Quantum bond vibrations in an acyclic C₁₃H₁₅ skeleton

In a Su–Schrieffer–Heeger model without Coulomb terms, 13 π electrons in all, each of spin ½, move on 13 carbon atoms, bonded along 1–2–3–4–5–6–7–8, 5–10–11–12, 7–9, 10–13. The one-electron matrix h has −t on each of the 12 bonds, and each t is the coordinate of its own untruncated oscillator, with the potential (t − 1)²/κ and the quantum ω. In units of an unstrained bond's hopping, κ = 0.6 and ω = 0.1. Enclose the ground energy E, counted from the free oscillators' zero-point energy.

Bounds are rounded outwards (lower ones down, upper ones up), and both terms of a bond's energy are rounded so as to lower it. The tables' gaps come from the printed numbers.

At t = 1, det(x + h) = x(x² − x − 1)(x² + x − 1)(x⁸ − 9x⁶ + 24x⁴ − 19x² + 2). The occupied Hückel levels are −2.196, −1.702, −1.618, −1.076, −0.618, −0.352, 0, the last singly, which before rounding give −15.123. A Lewis structure that doubles 1–2, 3–4, 5–6, 7–9, 10–13, 11–12, at t = 1.6, gives E ≤ −6·2.6 = −15.6.

At any geometry the electrons' energy is at least −tr|X|, with X = h − μ, and tr|X| ≤ tr(A + XA⁻¹X)/2 for every matrix A > 0. That is quadratic in the t's, so H lies above a set of softened harmonic oscillators. For μ = 0 and a diagonal A, each atom adds −A/2. A bond gains −ct², with c the mean of 1/A on its two atoms, and its ground energy is −c/(1 − κc) + (ω/2)(√(1 − κc) − 1).
A = 2, as in McClelland's bound, gives E ≥ −13·1 − 12(0.7143 + 0.0082) = −21.67. Better, take A = 1.5 on the five atoms with one bond, 2 on the five atoms with two bonds and 2.4 on the three atoms with three bonds:
two bonds of type 1–2: c = 7/12, 1 − κc = 13/20, energy −0.8975 − 0.0097
three bonds of type 1–3: c = 13/24, 1 − κc = 27/40, energy −0.8025 − 0.009
two bonds of type 2–2: c = 1/2, 1 − κc = 7/10, energy −0.7143 − 0.0082
four bonds of type 2–3: c = 11/24, 1 − κc = 29/40, energy −0.6322 − 0.0075
one bond of type 3–3: c = 5/12, 1 − κc = 3/4, energy −0.5556 − 0.0067
So E ≥ −(5·1.5 + 5·2 + 3·2.4)/2 − 2·0.9072 − 3·0.8115 − 2·0.7225 − 4·0.6397 − 1·0.5623 = −21.165.

From above, relaxing the bonds to t = 1 + κp, with p the bond order, moves the levels to −2.92, −2.30, −2.27, −1.58, −1.05, −0.65, 0, at an elastic cost of 3.228. From the unrounded levels, that determinant gives E ≤ −18.288, and mixing in states with one phonon and one electron–hole pair gives E ≤ −18.319 (30 ms). The tables give upper minus lower bound relative to the upper bound's gain over Hückel, here 3.196. The choice A = |X|, with μ at the Fermi level, makes the inequality exact at one geometry, but here μ lies on the half-filled level, so |X| is singular. The first two rows are worked above, and the last bound is a separate certificate with a full matrix A.
A | E ≥ | gap
a number | −21.67 | 105%
by number of bonds | −21.165 | 89%
optimized (40 ms) | −18.641 | 10%

The optimized A leaves frequencies of 0.12, 0.65, 0.67, 0.70, 0.70, 0.73, 0.75, 0.80, 0.83, 0.84, 0.86, 0.86 times ω. Against the determinant it loses 0.353, 51% of that in the potential's minimum and 49% in zero-point energy, while the phonon admixture gains 0.031. Uncertified:
bonds | relaxed t | mean t in the lower bound
1–2 | 1.55 | 1.54
2–3 | 1.24 | 1.24
3–4 | 1.51 | 1.50
4–5 | 1.24 | 1.25
5–6 | 1.48 | 1.47
5–10 | 1.20 | 1.20
6–7 | 1.22 | 1.22
7–8, 7–9 | 1.39 | 1.39
10–11 | 1.21 | 1.21
10–13 | 1.52 | 1.52
11–12 | 1.56 | 1.56

one change | range of relaxed t | E ≥, optimized A | E ≤ | gap
ω = 0.03 | as above | −18.518 | −18.297 | 7.0%
ω = 0.3 | as above | −18.975 | −18.374 | 18%
ω = 0.5 | as above | −19.287 | −18.421 | 26%
ω = 1 | as above | −20.006 | −18.515 | 44%
κ = 0.1 | 1.04 to 1.09 | −15.730 | −15.648 | 16%
κ = 0.2 | 1.07 to 1.18 | −16.311 | −16.176 | 13%
κ = 0.3 | 1.11 to 1.28 | −16.891 | −16.707 | 12%
κ = 1.2 | 1.35 to 2.15 | −22.206 | −21.615 | 9.1%
κ = 1.5 | 1.40 to 2.44 | −24.019 | −23.295 | 8.9%